Stark shift of 1-iodopropane at 20 kV/cm

Treat 1-iodopropane (SMILES CCCI), with the dihedral I–C–C–C near 180°, as a rigid rotor with principal axes a, b and c, ignoring nuclear spin and any torsion or inversion (whose tunnelling can average away a component of a real dipole). Its calculated dipole (B3LYP/def2-SVPD) is 2.16 D along the a axis and 0.36 D along the b axis. With no angular momentum about the field, a state is a function of the field's direction n = (x, y, z) in the frame (a, b, c). In GHz, with its rounded rotational constants, a coupling of 0.5034 per D·kV/cm and L = −i n×∇ on the unit sphere,

H = 24.89 L_x² + 1.266 L_y² + 1.233 L_z² − 21.7x − 3.6y.

Bound its lowest eigenvalue E, and how well 20 kV/cm orients the dipole. All claims are about this model, not about experiment.

Bounds, including derived ones and any figure marked "at least", are rounded outwards (lower ones down, upper ones up), and the field term's minimum is rounded down. Gaps and percentages come from the printed bounds.

The field term alone gives E ≥ −21.9966. To use the kinetic energy, take Barta's bound E ≥ min Hψ/ψ with ψ = exp(k·n). The linear part of this local energy is (2.499k_x − 21.7)x + (26.123k_y − 3.6)y, when k_z = 0, and the rest is −24.89(n×k)_x² − 1.266(n×k)_y² − 1.233(n×k)_z². Cancelling the linear part, with k ≈ (8.68, 0.138, 0), proves E ≥ −96.0, worse than before. The better choice k = (2.64, 0.11, 0) has

Hψ/ψ ≈ −15.1026x − 0.7265y − 0.0149x² + 0.7161xy − 8.5935y² − 9.1247z².

Add 9.125(x² + y² + z² − 1), which is zero, and complete the squares:

9.11(x + 0.0393y − 0.8289)² + 0.5174(y − 0.1284)² + 0.0003174z² − 15.3928.

Done in exact fractions, this gives E ≥ −15.393.

From above, k = (2.9, 0.12, 0) has |⟨n⟩| = coth 2|k| − 1/(2|k|) = 0.8277518, with |k| = 2.902482, and energy (0.8277518/2.902482)(1.2495·2.9² + 13.0615·0.12² − 21.7·2.9 − 3.6·0.12). Hence E ≤ −15.019.

For a convergent ladder, keep the spherical harmonics up to J, and within the rest replace the field term by its minimum, about −21.9966. That lowers H and leaves only shell J + 1 coupled; higher shells lie above 1.233(J + 2)(J + 3) − 21.9966. At J = 0 the coupled levels solve E = −21.7²/[3(−19.50 − E)] − 3.6²/[3(4.13 − E)], the rest of shell 1 lies at 4.16, and the bound is the least of all these.

J | lower | Ritz (upper) | gap/|E| | time
0 | −26 | 0 | 173% | 5 ms
1 | −22 | −11 | 73% | 8 ms
2 | −17.0 | −14.3 | 18% | 7 ms
3 | −15.16 | −14.95 | 1.4% | 7 ms
4 | −15.0396 | −15.0301 | 0.063% | 8 ms
5 | −15.03567 | −15.03538 | 0.0019% | 9 ms
6 | −15.035578 | −15.035571 | 4.7×10⁻⁵% | 20 ms
7 | −15.035577 | −15.035575 | 1.3×10⁻⁵% | 10 ms

So the exponentials miss E by 2.4% from below and 0.11% from above, and the ladder passes them at J = 3 and J = 4. Second-order perturbation theory, −(21.7²/2.499 + 3.6²/26.123)/3 = −63.0, is too low by at least 47. Harmonic libration about the field, with quanta 7.365 and 9.140, gives half their sum less 21.9966, or −13.74, too high by at least 1.2. Taken alone, the dipole along a gives [−14.977, −14.976] and the dipole along b gives [−0.16521, −0.16520]; their sum is too low by at least 0.10.

E is concave in the field, and its slope against the relative field is −√(21.7² + 3.6²)⟨cos⟩, for the angle between dipole and field. At 19.8 and 20.2 kV/cm it is at least −14.85471 and −15.21664, against at most −15.03557 midway. So (−14.85471 + 15.03557)/0.01 ≤ √(21.7² + 3.6²)⟨cos⟩ ≤ (−15.03557 + 15.21664)/0.01, and for 1-iodopropane ⟨cos⟩ lies in [0.82221, 0.82318]. The last Ritz state has ⟨n⟩ = (0.828, 0.033, 0), uncertified, for a dipole along (0.987, 0.164, 0). The next eigenvalue of this H, 2.499 above E without a field, lies in [−1.808800, −1.808789] by the last row's matrices, which is 13.2267 to 13.2268 above it.

Gaps and ratios use the printed bounds unless stated. Intermediate decimals and uncertified values are each rounded from full precision. The comparisons with E use the table's best bounds, which are tighter than the worked exponentials'.